Ising model on the triangular lattice, with J₁, J₄, J₅ and h

The infinite triangular lattice consists of the integer points (x, y), with metric R² = x² + xy + y². Each site has a spin σ = ±1, and H = Σ J σᵢσⱼ − Σ h σᵢ, counting each pair once, with couplings labelled by symmetry class.

class | R² | example | pairs per site
1 | 1 | (0,0) to (1,0) | 3
4 | 7 | (0,0) to (2,1) | 6
5 | 9 | (0,0) to (3,0) | 3

Bound the ground-state energy per site, E₀, for (J₁, J₄, J₅, h) = (3, −1, 1, 3), (4, 1, 1, 20), (10, −6, 5, 53), (6, −1, 1, 25) and (4, −1, 4, 10).

With spatial averages M = ⟨σ⟩ and C = ⟨σᵢσⱼ⟩, the energy per site is E = 3J₁C₁ + 6J₄C₄ + 3J₅C₅ − hM. An inequality that holds in every state of a small cluster can be averaged over all the cluster's symmetry images. That makes it a linear constraint on these moments in any configuration, periodic or not. Below, a, b, c, … are the values on a cluster's sites, in order, and brackets give the classes of their pairs. Each step adds a constraint that the last optimum violates, and minimizes E again. The steps were picked from a wider search, with the final certificate known.

For (3, −1, 1, 3), E = −3M + 9C₁ − 6C₄ + 3C₅. Term by term, E ≥ −21 at the moments (M, C₁, C₄, C₅) = (1, −1, 1, −1).
On the pair a (0,0), b (3,0) [in class 5], L₁ = ⟨(1−a)(1−b)⟩ = 1 − 2M + C₅ ≥ 0. It was −2 at the last optimum; now linear programming gives E ≥ −18 at (0, −1, 1, −1).
On the triangle a (0,0), b (2,1), c (1,2) [bc in class 1; ab, ac in 4], ⟨(b+c−a)²⟩ = 3 + 2C₁ − 4C₄ ≥ 1, as the sum is odd, so L₂ = 1 + C₁ − 2C₄ ≥ 0. It was −2; now E ≥ −12 at (0, −1, 0, −1).
On (0,0), (1,0), (0,1) [all pairs in class 1], (a+b+c)² ≥ 1 gives L₃ = 1 + 3C₁ ≥ 0. It was −2; now E ≥ −8 at (0, −1/3, 1/3, −1).
On (0,0), (3,0), (0,3) [all pairs in class 5], (a+b+c)² ≥ 1 gives L₄ = 1 + 3C₅ ≥ 0. It was −2; now E ≥ −7 at (1/3, −1/3, 1/3, −1/3).
On a (1,−2), b (0,0), c (1,0), d (2,0), e (0,1) [bc, be, cd, ce in 1; ab, de in a further class 2, with R² = 3; ac, bd in a further class 3, with R² = 4; ad, ae in 4], ⟨(2b+2c+d+2e−a−1)²⟩ = 15 − 12M + 28C₁ − 6C₄ ≥ 1, so L₅ = 7 − 6M + 14C₁ − 3C₄ ≥ 0. It was −2/3; now E ≥ −167/25 at (1/3, −7/25, 9/25, −1/3).
On a (0,0), b (1,0), c (2,0), d (0,1), e (1,1), f (1,2) [ab, ad, bc, bd, be, ce, de, ef in 1; ae, cd, cf, df in 2; ac, bf in 3; af in 4], ⟨(a+b+c+d+e−f−1)²⟩ = 7 − 8M + 12C₁ − 2C₄ ≥ 1, so L₆ = 3 − 4M + 6C₁ − C₄ ≥ 0. It was −28/75; now E ≥ −13/2 at (1/6, −1/3, 1/3, −1/3).
On a (1,−1), b (0,0), c (1,0), d (3,0), e (0,1), f (1,1), g (2,1), k (0,2) [ab, ac, bc, be, ce, cf, dg, ef, ek, fg, fk in 1; ae, bf, cg, ck, df, gk in 2; af, bk, cd, eg in 3; ad, ag, ak, bg, de, dk in 4; bd in 5], ⟨(a+b+c−d+e+f−g+k−1)²⟩ = 9 − 8M + 18C₁ − 8C₄ − 2C₅ ≥ 1, so L₇ = 4 − 4M + 9C₁ − 4C₄ − C₅ ≥ 0. It was −2/3; now E ≥ −6 at (0, −1/3, 1/3, −1/3).
The certificate is E + 6 = (3/2)L₂ + (1/4)L₃ + (5/4)L₄ + (3/4)L₇, in which no term is negative. From above, a search of periodic cells suggests σ = −1 only where x − y ≡ 0, 1 mod 4 (4-site cell). Per cell 8 of 12, 8 of 24 and 8 of 12 pairs are antiparallel, which matches the optimum, so E₀ = −6.
Relative to the ordering energy (a uniformly random configuration’s energy minus this one’s), 6, the gap went 250%, 200%, 100%, 33%, 17%, 11%, 8.3%, 0, and dropping one constraint reopens it to 33% (L₂), 7.1% (L₃), 33% (L₄) or 8.3% (L₇). For general couplings the multipliers are (−6J₄ − h)/2 on L₂, (12J₁ + 12J₄ − 7h)/12 on L₃, (12J₅ + h)/12 on L₄ and h/4 on L₇. Varying h alone, the proof holds for 0 ≤ h ≤ 24/7.

For (4, 1, 1, 20), E = −20M + 12C₁ + 6C₄ + 3C₅. With L₁ to L₇, E ≥ −23 at (1, 0, −1, 1).
On (0,0), (1,0) [in class 1], L₈ = ⟨(1−a)(1−b)⟩ = 1 − 2M + C₁ ≥ 0. It was −1; now E ≥ −53/3 at (1/3, −1/3, −1, −1/3).
On (3,0), (0,1), (1,3) [all pairs in class 4], (a+b+c)² ≥ 1 gives L₉ = 1 + 3C₄ ≥ 0. It was −2; now E ≥ −41/3 at (1/3, −1/3, −1/3, −1/3).
On the parallelogram a (0,−1), b (−1,0), c (2,0), d (1,1) [ab, cd in 1; ac, ad, bd in 4; bc in 5], ⟨(a+b+c+d−1)²⟩ = 5 − 8M + 4C₁ + 6C₄ + 2C₅ ≥ 1, so L₁₀ = 2 − 4M + 2C₁ + 3C₄ + C₅ ≥ 0. It was −4/3; now E ≥ −139/13 at (5/13, −3/13, 1/13, −3/13).
On a (0,−1), b (2,−1), c (−1,0), d (0,0), e (1,0), f (2,0), g (−1,1), k (1,1), add these lines, whose means follow the arrows:
  −6(a + b + d + e + g + k) − 12(c + f) → −60M
  5(ad + be + dg + ek) + 4(ac + bf + cd + cg + ef + fk) − 2de → 42C₁
  2(af + bc + ck + fg) − (ak + bg) → 6C₄
  6cf → 6C₅
  4(ag + bk) − 2(ae + bd + dk + eg) → 0, in class 2
  2(ce + df) − 2(ab + gk) → 0, in class 3
Over 2⁸ states the least sum is −30, so L₁₁ = 5 − 10M + 7C₁ + C₄ + C₅ ≥ 0. It was −8/13; now E ≥ −10 at (1/2, 0, 0, 0).
The certificate is E + 10 = (1/4)L₁ + (7/8)L₈ + (13/8)L₁₀ + (9/8)L₁₁. Take σ = −1 only at (0,0), with periods (2,0), (0,2) (4-site 2×2 cell). Per cell 6 of 12, 12 of 24 and 6 of 12 pairs are antiparallel, which matches the optimum, so E₀ = −10.
Relative to the ordering energy, 10, the gap went 130%, 77%, 37%, 6.9%, 0, and dropping one constraint reopens it to 1.1% (L₁), 3.7% (L₈), 14% (L₁₀) or 6.9% (L₁₁). As C₅ = (3/4)L₁ − (19/8)L₈ − (1/8)L₁₀ + (3/8)L₁₁, any configuration within ε of E₀ has −(19/7)ε ≤ C₅ ≤ 3ε.

For (10, −6, 5, 53), E = −53M + 30C₁ − 36C₄ + 15C₅. With L₁ to L₁₁, E ≥ −89/2 at (1/2, 0, 1/2, 0).
On a cluster of 10 sites, optimized weights (not listed), checked on all 2¹⁰ states, give L₁₂ = 50 − 76M + 73C₁ − 36C₄ − 3C₅ ≥ 0. It was −6; now E ≥ −310/7 at (5/7, 3/7, 5/7, 3/7).
The certificate is E + 310/7 = (423/28)L₁ + (243/14)L₂ + (281/28)L₈ + (1/28)L₁₂. Take σ = −1 only where 2x − y ≡ 0 mod 7 (7-site √7×√7 cell). Per cell 6 of 21, 6 of 42 and 6 of 21 pairs are antiparallel, which matches the optimum, so E₀ = −310/7.
Relative to the ordering energy, 310/7, the gap went 0.48%, 0, and dropping one constraint reopens it to 45% (L₁), 23% (L₂), 3.3% (L₈) or 0.48% (L₁₂). The simpler choice of σ = +1 everywhere has moments (1, 1, 1, 1), so the certificate's nonzero term is L₁₂ = 8, and it lies (1/28)·8 = 2/7 above the lower bound.

For (6, −1, 1, 25), E = −25M + 18C₁ − 6C₄ + 3C₅. With L₁ to L₁₂, E ≥ −4997/335 at (116/335, −71/335, 17/67, −103/335).
On a (0,0), b (1,0), c (2,0), d (3,0), e (0,1), f (1,1), g (0,3), add:
  −4f − 5(a + b + c + e) → −24M
  3(bc + be + bf + cf + ef) + 2(ab + ae) − cd → 18C₁
  −(bg + cg + de) → −3C₄
  2dg + ad + ag → 4C₅
  3ce + af − 2(df + fg) → 0, in class 2
  2ac − (bd + eg) → 0, in class 3
Over 2⁷ states the least sum is −13, so L₁₃ = 13 − 24M + 18C₁ − 3C₄ + 4C₅ ≥ 0. It was −374/335; now E ≥ −29/2 at (1/2, 0, 1/3, 0).
The certificate is E + 29/2 = (293/176)L₁ + (11/16)L₈ + (23/176)L₁₂ + (19/44)L₁₃. Take σ = −1 only where x − y ≡ 0 mod 4 (4-site cell). Per cell 6 of 12, 8 of 24 and 6 of 12 pairs are antiparallel, which matches the optimum, so E₀ = −29/2.
Relative to the ordering energy, 29/2, the gap went 2.9%, 0, and dropping one constraint reopens it to 6.8% (L₁), 0.58% (L₈), 4.7% (L₁₂) or 2.9% (L₁₃). The simpler choice of σ = +1 everywhere has moments (1, 1, 1, 1), so the certificate's nonzero terms are L₁₂ = 8 and L₁₃ = 8, and it lies (23/176)·8 + (19/44)·8 = 9/2 above the lower bound.

For (4, −1, 4, 10), E = −10M + 12C₁ − 6C₄ + 12C₅. With L₁ to L₁₃, E ≥ −104/9 at (49/153, −23/153, 65/153, −1/3).
On a (0,0), b (1,0), c (2,0), d (3,0), e (4,0), f (0,1), g (1,1), k (2,1), l (3,1), m (0,2), o (1,2), p (2,2), r (0,3), s (1,3), t (0,4), add:
  −(a + e + t) − 3(c + m + p) − 4(b + d + f + l + r + s) − 6(g + k + o) → −54M
  3(bf + bg + dk + dl + fg + kl + or + os + rs) + 2(bc + cd + cg + ck + fm + gk + gm + go + ko + kp + lp + mo + mr + op + ps) → 57C₁
  −(bl + br + df + ds + fs + lr) − 3(bp + cr + cs + dm + fp + lm) → −24C₄
  ad + ar + be + bs + dr + es + fl + ft + lt → 9C₅
  2(bm + cf + cl + dp + ms + pr) − (ag + bk + co + dg + ek + fo + gp + gr + km + ks + lo + ot) → 0, in class 2
  bo + do + fk + gl + gs + kr − (bd + cm + cp + fr + ls + mp) → 0, in class 3
Over 2¹⁵ states the least sum is −36, so L₁₄ = 12 − 18M + 19C₁ − 8C₄ + 3C₅ ≥ 0. It was −52/51; now E ≥ −364/33 at (7/33, −7/33, 13/33, −1/3).
On a (1,−1), b (2,−1), c (3,−1), d (0,0), e (1,0), f (2,0), g (3,0), k (−1,1), l (0,1), m (1,1), o (2,1), p (3,1), r (−1,2), s (0,2), t (1,2), u (2,2), v (−1,3), w (0,3), β (1,3), add:
  −(a + c + k + p + v + β) − 2(b + d + g + r + u + w) − 3(e + f + l + o + s + t) − 4m → −40M
  2(ab + ad + bc + be + bf + cg + de + dk + dl + ef + el + em + fg + fm + fo + go + gp + kr + lm + lr + ls + mo + ms + mt + ot + ou + pu + rs + rv + st + sw + tu + tw + uβ + vw + wβ) + ae + cf + kl + op + sv + tβ → 78C₁
  −(ag + ar + bk + bp + cd + cu + dv + gβ + kw + pw + rβ + uv) − 2(ao + as + bs + bt + cl + ct + do + dt + ep + eu + ev + ew + fk + fr + fw + fβ + gl + gs + kt + lu + lβ + or + ov + ps) → −60C₄
Over 2¹⁹ states the least sum is −46, so L₁₅ = 23 − 20M + 39C₁ − 30C₄ ≥ 0. It was −4/3; now E ≥ −3008/275 at (57/275, −43/165, 239/825, −1/3).
On a cluster of 19 sites, optimized weights (not listed), checked on all 2¹⁹ states, give L₁₆ = 21 − 20M + 38C₁ − 26C₄ − C₅ ≥ 0. It was −68/275; now E ≥ −2480/227 at (63/227, −107/681, 257/681, −1/3).
The certificate is E + 2480/227 = (807/227)L₄ + (105/227)L₁₄ + (7/227)L₁₅ + (12/227)L₁₆. Take σ = −1 only at (−1,0), (0,0), (4,0), (2,1), (4,1), (−1,2), (1,2), (0,4), (0,5), with periods (3,3), (−3,6) (27-site 3√3×3√3 cell). Per cell 44 of 81, 52 of 162 and 54 of 81 pairs are antiparallel, and the moments are (1/3, −7/81, 29/81, −1/3), so −2480/227 ≤ E₀ ≤ −284/27. The gap, (105/227)·(40/81) + (7/227)·(20/9) + (12/227)·(56/27) = 2492/6129, comes from L₁₄ = 40/81, L₁₅ = 20/9 and L₁₆ = 56/27. The search did not close it.
Relative to the ordering energy, 284/27, the gap went 9.9%, 4.9%, 4.0%, 3.9%, and dropping one constraint widens it to 71% (L₄), 6.3% (L₁₄) or 4.0% (L₁₆). Dropping another loses only 0.078% (L₁₅) of that energy. The simpler choice of σ = −1 only where x − y ≡ 0, 1, 5 mod 9 (9-site cell) has moments (1/3, −1/27, 11/27, −1/3), so the certificate's nonzero terms are L₁₄ = 28/27, L₁₅ = 8/3 and L₁₆ = 8/3, and it lies (105/227)·(28/27) + (7/227)·(8/3) + (12/227)·(8/3) = 1436/2043 above the lower bound.

The searches whose results were kept took 5 s.